A static Holstein distortion of the Hubbard model on the triangular tube at n = 1

Spin-½ electrons move on an infinite one-dimensional lattice with sites A, B, C, D, E and F in each cell. Each cell's bonds, with the far end's cell offset in brackets, are of two types:
  α (legs): A–D, B–E, C–F, D–A(1), E–B(1), F–C(1), with t = 1
  β (rungs): A–B, A–C, B–C, D–E, D–F, E–F, with t = 0.5
Each site has four bonds.

  H = −Σ_bonds t T_ij + Σ_sites U d_i,

with T_ij = Σ_σ (c†_iσ c_jσ + h.c.), n_i = n_i↑ + n_i↓ and d_i = n_i↑ n_i↓. Here U = 4. There is n = 1 electron per site, and e is the ground-state energy per site. A static distortion adds u n_i to H on A, B and C, and subtracts it on D, E and F, at an elastic cost Ku² per site, with |u| ≤ 4. For which K does the minimum of Φ = e(u) + Ku² provably lie at u ≠ 0, and where?

Bounds on e, Φ and |u| are rounded outwards (lower ones down, upper ones up), and the limits on K down. Gaps come from the printed numbers.

Lower bounds come from Anderson's argument. In a symmetry-averaged state equivalent terms have equal means, so one cell of H − μ Σ n_i has the same mean as any cluster operator h with the same total coefficient for each type of term. That mean is at least the lowest level of h over all particle numbers. All sites are equivalent. At u ≠ 0 only the symmetries that keep the distortion count, so some types split. The coefficients are optimized on the sites A0 B0 D0 E0, and then on A0 B0 C0 D0 E0 F0 A1 B1, there with T_ij and S_i·S_j allowed on further pairs (S_i the spin at i), in 12 s a point. Sites are named by position, so B1 is site B of cell 1. Upper bounds are from matrix-product states of bond dimension up to 56. The gap between the two is given relative to the energy 0.586 that the undistorted trial state gains over uncorrelated sites, filled at random so as to minimize just the on-site terms. At u = 0 these have energy 0.

At u = 0, with sites numbered from 1 as listed, the coefficients on four sites, at μ = 0.44, round to
  h = −6(T_13 + T_24)/2 − 3(T_12 + T_34)/2 + 24(d_1 + d_2 + d_3 + d_4)/4 − 2.64(n_1 + n_2 + n_3 + n_4)/4.
With 0, 1, 2, … electrons the lowest levels are about 0.00, −5.16, −9.34, −10.135, −10.143, −5.45, 0.02, 8.88, 18.72. The proved minimum gives e ≥ [−10.1426 + 0.44 × 6]/6 ≥ −1.251.

At u = 2, the coefficients on four sites, at μ = 0.58, round to
  h = −6(T_13 + T_24)/2 − 1.5 T_12 − 1.5 T_34 + 12(d_1 + d_2)/2 + 12(d_3 + d_4)/2 + 4.26(n_1 + n_2)/2 − 7.74(n_3 + n_4)/2.
The levels are about 0.00, −6.61, −11.84, −13.116, −13.135, −8.86, −3.32, 6.17, 17.04. The proved minimum gives e ≥ [−13.1346 + 0.58 × 6]/6 ≥ −1.610.

The table's other lower bounds, including all those on 8 sites, come from separate certificates that are not shown. Unless stated otherwise, what follows uses the better lower bound in each row.
u | lower bound, 4 sites | lower bound, 8 sites | upper bound | gap
0 | −1.251 | −0.802 | −0.586 | 37%
0.25 | −1.256 | −0.834 | – | –
0.5 | −1.272 | −0.848 | −0.604 | 42%
1 | −1.335 | −0.918 | −0.656 | 45%
1.5 | −1.446 | −1.049 | −0.767 | 48%
2 | −1.610 | −1.222 | −0.973 | 42%
2.5 | −1.829 | −1.454 | −1.267 | 32%
3 | −2.102 | −1.747 | −1.613 | 23%
4 | −2.784 | −2.477 | – | –

The lattice distorts if some trial state has Φ below the lower bound at u = 0:
  u = 0.5: −0.604 is too high
  u = 1: −0.656 is too high
  u = 1.5: −0.767 is too high
  u = 2: (−0.802 + 0.973)/2² proves it for K < 0.042
  u = 2.5: (−0.802 + 1.267)/2.5² proves it for K < 0.074
  u = 3: (−0.802 + 1.613)/3² proves it for K < 0.090
So u ≠ 0 for every K < 0.090. The bound from four sites would reach K < 0.040. If the trial energy at u = 0 were exact, the limit would be 0.114.

A symmetry reverses u, and e is concave in u since H is linear in it. So between grid points e lies above the chords of the lower bounds. At K = 0.072 the best trial state has Φ ≤ −1.613 + 0.072 × 3² ≤ −0.965.
range of u | slope of the chord | Φ is at least | verdict
0 to 0.25 | −0.128 | −0.830 | excluded
0.25 to 0.5 | −0.056 | −0.831 | excluded
0.5 to 1 | −0.14 | −0.847 | excluded
1 to 1.5 | −0.262 | −0.887 | excluded
1.5 to 2 | −0.346 | −0.934 | excluded
2 to 2.5 | −0.464 | −1.004 | possible
2.5 to 3 | −0.586 | −1.099 | possible
3 to 4 | −0.73 | −1.325 | possible
Solving for the crossings, and rounding outwards, leaves 2.19 ≤ |u| ≤ 4.

At K = 0.05, u = 3 gives Φ ≤ −1.163, which leaves 2.56 ≤ |u| ≤ 4. At K = 0.1, u = 3 gives Φ ≤ −0.713, which leaves every u. At K = 0.5, u = 0 gives Φ ≤ −0.586, which leaves |u| ≤ 0.78.